Bottom of the lowest band, from local energies, in a face-centred cubic lattice with space group F4̄3c

A particle in the infinite continuum has H = −∇² + V, where

V = −2 C₁ + 5 C₂ + C₃
C₁ = cos 2x + cos 2y + cos 2z
C₂ = sin 2x sin 2y sin 2z
C₃ = cos 5x cos 3y cos z − cos 5x cos y cos 3z + cyclic

Lengths are in units of a/2π and energies of (2πħ/a)²/2m, for a cube of side a. Reciprocal vectors G = (h, j, l) have integer entries that are all even or all odd, and |G|² = h² + j² + l². Bound the least energy E₀, which is measured from V's mean. “+ cyclic” adds the two images, under x → y → z → x, of all the terms before it in its sum.

Bounds are rounded outwards (lower ones down, upper ones up). Percentages come from the printed numbers.

Term by term V ≥ −(2×3 + 5×1 + 1×6) = −17, and subdividing the cell proves V ≥ v = −6.27. To improve on E₀ ≥ −6.27, write H = (∇ + ∇S)†·(∇ + ∇S) + ε, with S real and periodic. Here ε = V + ∇²S − |∇S|² is the local energy of exp(−S). The first term is nonnegative and annihilates exp(−S), so min ε ≤ E₀ ≤ max ε (Barta).

Build S from C₁ and C₂. Each symmetrized wave C below has −∇²C = tC, so its coefficient in ∇Cᵢ·∇Cⱼ is that in CᵢCⱼ times (tᵢ + tⱼ − t)/2.

wave | t | size at most
C₁ | 4 | 3
C₂ | 12 | 1
C₃ | 35 | 6
C₄ = cos(2x + 2y) + cos(2x − 2y) + cyclic | 8 | 6
C₅ = cos 4x + cos 4y + cos 4z | 16 | 3
C₆ = sin 4x sin 2y sin 2z + cyclic | 24 | 3
C₇ = cos(4x + 4y) + cos(4x − 4y) + cyclic | 32 | 6
C₈ = cos 4x cos 4y cos 4z | 48 | 1

C₁² = 3/2 + C₄ + (1/2) C₅, so |∇C₁|² = 6 − 2 C₅
C₁C₂ = (1/2) C₆, so ∇C₁·∇C₂ = −2 C₆
C₂² = 1/8 − (1/8) C₅ + (1/16) C₇ − (1/8) C₈, so |∇C₂|² = 3/2 − (1/2) C₅ − (1/4) C₇ + (3/2) C₈

For S = s₁C₁ + s₂C₂, ε has mean −6 s₁² − 1.5 s₂², and its terms include C₁ times −2 − 4 s₁, C₂ times 5 − 12 s₂ and C₃ times 1.

The coefficients −0.5 and 5/12 would make ∇²S cancel those terms of V. Tuned for a term-by-term estimate, S = −0.3 C₁ + 0.41 C₂ gives
ε = −0.79215 − 0.8 C₁ + 0.08 C₂ + C₃ + 0.26405 C₅ − 0.492 C₆ + 0.042025 C₇ − 0.25215 C₈.
The waves add up to at most 11.253 in size, so E₀ ≥ −12.05, which is no better than v.

Tuned for the true minimum, S = −0.28 C₁ + 0.28 C₂ gives
ε = −0.588 − 0.88 C₁ + 1.64 C₂ + C₃ + 0.196 C₅ − 0.3136 C₆ + 0.0196 C₇ − 0.1176 C₈.
Subdivision proves −4.28 ≤ ε ≤ 2.7 everywhere.

Since min ε is concave in S, it can be maximized numerically, and then proved by subdivision. The listed waves join S in order of their terms' sizes in the last ε above. The shortfall is measured from the upper end of −1.57398 ≤ E₀ ≤ −1.57397, which Ritz's method and a Schur complement give in 444 fully symmetric functions (the ground state is positive, so it has that symmetry).

waves in S | rounded coefficients of C₁, C₂ | E₀ ≥ | relative shortfall | time
C₁ and C₂ | −0.29, 0.28 | −4.28 | 172% | 0.4 s
+ C₃, C₆ | −0.36, 0.36 | −2.25 | 43% | 0.7 s
+ C₄, C₅, C₇, C₈ | −0.40, 0.37 | −1.88 | 19% | 0.8 s
+ 8 more from the previous row's ε | −0.42, 0.38 | −1.80 | 14% | 1.3 s

Second-order perturbation theory gives −2²×(3/2)/4 − 5²×(1/8)/12 − 1²×(3/4)/35 ≈ −1.782, which is provably too low, by about 13% of |E₀|.

Scale V by λ, and compare the first row's bound and relative shortfall with those of the Schur complement on the 12 functions of least t, which lowers λV among the rest to a floor proved afresh for each λ. Barta's bounds use the unrounded coefficients.

λ | E₀ at most | floor of λV | rounded coefficients in S | Barta | Schur
0.25 | −0.11044536 | −1.57 | −0.17, 0.096 | −0.834 (655%) | −0.11044553 (0.00015%)
1 | −1.57397 | −6.27 | −0.29, 0.28 | −4.28 (172%) | −1.57429 (0.020%)
4 | −13.76 | −25.1 | −0.36, 0.62 | −19.8 (44%) | −13.94 (1.3%)
16 | −74.9 | −101 | −0.83, 1.3 | −86.1 (15%) | −92.7 (24%)

Barta's bound is the higher only at λ = 16.